Certifying the spin gap of acrylic acid in the Pariser–Parr–Pople model

The molecule is C₃H₄O₂, with the SMILES C=CC(=O)O. Its five heavy atoms, numbered in that order, have one π orbital each, and the four bonds are 1–2–3–4 and 3–5. The Hamiltonian is H = −t Σ hᵢⱼ + Σ εᵢnᵢ + U Σ nᵢ↑nᵢ↓ + Σ Vᵢⱼ(nᵢ − zᵢ)(nⱼ − zⱼ), where hᵢⱼ = Σσ (c†ᵢσ cⱼσ + h.c.) hops along a bond. Here t = 2.4 eV and U = 11.26 eV. The site energy εᵢ is −4 eV on oxygen 4, −12 eV on oxygen 5, and 0 elsewhere. The core charge zᵢ is 2 on atom 5, and 1 elsewhere. The geometry is idealized as flat, with bonds of 1.4 Å and 120° angles; 1–2–3–5 is trans. The last sum has each pair of atoms once. At r Å apart, Vᵢⱼ is Ohno's form U/√(1 + (Ur/14.4)²) rounded to 0.01 eV, which at the shortest distances gives 7.59 eV at 1.40 Å, 5.25 eV at 2.425 Å and 4.68 eV at 2.80 Å.

For six π electrons in this finite lattice model, E(S) is the lowest energy with total spin S. Which spin lies lowest, and by how much?

Bounds are rounded outwards (lower ones down, upper ones up). Gaps and percentages come from the rounded numbers.

The Hückel levels are −12.507, −5.229, −2.780, 0.781 and 3.736 eV, so six free electrons close a shell below a gap of 3.561 eV. Atom by atom, the frontier orbitals are (0.59, 0.68, 0.20, −0.39, −0.05) at −2.780 eV and (0.68, −0.22, −0.61, 0.31, 0.11) at 0.781 eV.

S | multiplets | free electrons | E(S) ≤ (numerical eigenvector)
0 | 50 | −41.03 | −26.354
1 | 45 | −37.47 | −23.488
2 | 5 | −28.51 | −18.249

The trial states suggest Δ = E(1) − E(0) ≈ 2.866 eV, but a positive lower bound on Δ needs a lower bound on E(1) above −26.354 eV. We minimize ⟨H⟩ over moments for which ⟨A†B⟩ is a positive semidefinite matrix, and verify the dual solution in interval arithmetic. The sector enters as ⟨A†Z⟩ = 0 for Z = Σnᵢ − 6 and the total Sᶻ − S and S⁺, which annihilate a multiplet's top state. Operators that lead to an impossible sector are set to annihilate the state. Rung 0 draws A and B from 1, cᵢσ, nᵢ, nᵢ↑nᵢ↓, cᵢ↑cᵢ↓ and the spins Sᵢ, and each later rung adds a family, all together with adjoints, spin-rotated images and i ↔ j.

rung | added | moments | seconds | E(0) ≥ | E(1) ≥ | Δ ≥ | Δ ≤
0 | – | 80 and 145 | 0.1 | −28.564 | −25.509 | 0.845 | 5.076
1 | nᵢ↓cᵢ↑ on the 5 atoms | 110 and 205 | 0.2 | −27.217 | −24.448 | 1.906 | 3.729
2 | c†c and cc on all 10 pairs (the D, Q and G conditions) | 260 and 595 | 1.8 | −26.371 | −23.490 | 2.864 | 2.883

Rung 0 is the first to prove Δ > 0, and the last bracket is 0.66% as wide as the expected gap. For the other spins, a certified diagonalization gives E(2) ≥ −18.250 eV. So the ground state is a singlet, and these bounds put every other spin at least 2.864 eV higher. Here the sectors are small enough for verified Cholesky factorizations of H − E. With the numerical eigenvectors they give −26.3545 ≤ E(0) ≤ −26.3544 eV and −23.4890 ≤ E(1) ≤ −23.4889 eV, so 2.8654 ≤ Δ ≤ 2.8656 eV. The differences of each rung's two lower bounds, 2.769 and 2.881 eV from rung 1 on, are only estimates. At rung 2, a rotation-invariant mixture with only ⟨S²⟩ ≥ 2 has 260 moments and gives E(1) ≥ −23.701 eV, a loss of 0.211 eV. Keeping Sᶻ = 1 but dropping the condition on S⁺ gives −23.490 eV, with no loss at these digits.

Some uncertified moments at rung 2, beside the trial states', are:

moment | S = 0, optimum | S = 0, trial | S = 1, optimum | S = 1, trial
⟨Sᶻ₁⟩ | 0.000 | 0.000 | 0.454 | 0.454
⟨Sᶻ₂⟩ | 0.000 | 0.000 | 0.282 | 0.282
⟨Sᶻ₃⟩ | 0.000 | 0.000 | 0.035 | 0.035
⟨Sᶻ₄⟩ | 0.000 | 0.000 | 0.219 | 0.219
⟨Sᶻ₅⟩ | 0.000 | 0.000 | 0.010 | 0.010
⟨h₁₂⟩ | 1.754 | 1.757 | 0.380 | 0.380
⟨h₂₃⟩ | 0.682 | 0.679 | 1.114 | 1.114
⟨h₃₄⟩ | 1.429 | 1.431 | 1.130 | 1.130
⟨h₃₅⟩ | 0.952 | 0.954 | 0.800 | 0.800
electrons per orbital at −5.229 | 1.977 | 1.978 | 1.887 | 1.887
electrons per orbital at −2.780 | 1.885 | 1.885 | 1.076 | 1.076
electrons per orbital at 0.781 | 0.134 | 0.136 | 0.892 | 0.892
electrons per orbital at 3.736 | 0.058 | 0.055 | 0.185 | 0.185